The saturation field of the Kondo lattice model on the square lattice

Spin-½ electrons move on an infinite two-dimensional lattice. Each site i also has a localized spin ½, labelled i′. The bond vectors, in the lattice basis, are (1,0), (0,1). Each site has four bonds.

  H = −Σ_bonds t T_ij + Σ_sites J_K S_i·S_i′,

with T_ij = Σ_σ (c†_iσ c_jσ + h.c.) and S_i the spin at i. Here t = 1 and J_K = −4. There is n = 1 electron per site. A field adds −ω times the total Sᶻ. What is the least ω = ω_c at which the state with all spins up is a ground state?

Bounds are rounded outwards (lower ones down, upper ones up), and Lanczos's values of Δ up. Percentages come from the printed bounds.

A lower bound on ω_c. The polarized state cannot hop, and is an eigenstate of H with energy −1 per site. If one flipped spin changes H by Δ, a dilute gas of them wins for ω < −Δ. Apply 3 S⁻_i + S⁻_i′, summed over the cells R with phase exp(ik·R) at k = (π, π). Lanczos's recursion from this state has the diagonal elements 0.8, 818/265, ≈1.0055, ≈2.9096, ≈1.1703 and squared couplings 16.96, 52540/2809, ≈15.717, ≈16.701. Numbers marked ≈ are rounded from exact fractions, which the later steps use. Two vectors give Δ = 103/53 − √(91809/70225 + 16.96) ≤ −2.3306, and further ones −4.0744, −4.8336 and −5.2317.
A larger basis has every configuration, up to translation, that H reaches in a few steps from a flip within one site. With 146 of them, the lowest Δ is about 0.000 at k = (0, 0), −1.107 at (0, π/2), −2.110 at (0, π), −1.921 at (π/3, π/3), −4.736 at (2π/3, 2π/3), −4.641 at (π, π/2) and −5.773 at (π, π). At k = (π, π) the proved bounds are:
steps | configurations | ω_c is at least
1 | 6 | 2.4721
2 | 14 | 4.1553
3 | 26 | 4.9068
4 | 42 | 5.2839
6 | 86 | 5.6274
9 | 182 | 5.8156
12 | 314 | 5.8905
The flip can also fall apart. A hole at k = (π, π) changes H by at most −3.0000, and a distant down electron at k = (0, 0) by at most −3.0000, so ω_c ≥ 6, which is better.

An upper bound. Spread the terms of one cell of H − ωSᶻ over equivalent places in a cluster operator h. The whole is then a positive sum of symmetric copies of h, so if all spins up is lowest in each, it is an exact ground state. The table has the least ω for which this was proved, with each type of term's total shared equally and with the shares optimized. Sites are named by position, so 10 is the site at (1,0).
row | sites | bonds | equal weights | optimized | excess over 6 | seconds
(a) | 00 01 | 1 | 6.247 | 6.247 | 4.1% | <0.1
(b) | 00 01 10 | 2 | 6.663 | 6.168 | 2.8% | 0.2
(c) | 00 01 10 11 | 4 | 6.128 | 6.128 | 2.1% | 0.6
(d) | 00 01 02 11 | 3 | 7.384 | 6.128 | 2.1% | 0.6

Row (a), with sites numbered from 1 as listed, has bonds 12. At ω = 6.25, take
  h = −2 T_12 − 4(S_1·S_1′ + S_2·S_2′)/2 − 6.25(Sᶻ_1 + Sᶻ_2)/2 − 6.25(Sᶻ_1′ + Sᶻ_2′)/2.
All spins up has −7.25. With Sᶻ lower by ½, 1, 3/2, … the lowest levels exceed that by about 0.06, 0.002, 3.19, 3.00, 6.31, 6.25, 9.44, 12.50. So ω_c ≤ 6.25. The table's 6.247 has a separate certificate, not shown, with less rounded coefficients.

Row (b) has bonds 12 13. At ω = 6.17, take
  h = −2(T_12 + T_13)/2 − 2.603 S_1·S_1′ − 1.397(S_2·S_2′ + S_3·S_3′)/2 − 2.86 Sᶻ_1 − 3.31(Sᶻ_2 + Sᶻ_3)/2 − 4.009 Sᶻ_1′ − 2.161(Sᶻ_2′ + Sᶻ_3′)/2.
All spins up has −7.17. The levels exceed that by about 0.03, 0.0008, 0.92, 1.12, 1.97, 2.29, 3.05, 3.71, 6.51, 7.77, 10.21, 12.34. So ω_c ≤ 6.17. The table's 6.168 has a separate certificate.

Row (c) has bonds 12 13 24 34. At ω = 6.13, take
  h = −2(T_12 + T_13 + T_24 + T_34)/4 − 4(S_1·S_1′ + S_2·S_2′ + S_3·S_3′ + S_4·S_4′)/4 − 6.13(Sᶻ_1 + Sᶻ_2 + Sᶻ_3 + Sᶻ_4)/4 − 6.13(Sᶻ_1′ + Sᶻ_2′ + Sᶻ_3′ + Sᶻ_4′)/4.
All spins up has −7.13. The levels exceed that by about 0.02, 0.0005, 0.96, 1.50, 2.44, 3.02, 3.98, 4.54, 5.51, 6.08, 7.04, 7.63, 8.62, 9.20, 10.74, 12.26. So ω_c ≤ 6.13. The table's 6.128 has a separate certificate.

Result: 6 ≤ ω_c ≤ 6.128. So no larger complex can lie more than 0.128 per flip below the best of the trial states. The upper bound comes from the separate certificate for row (c).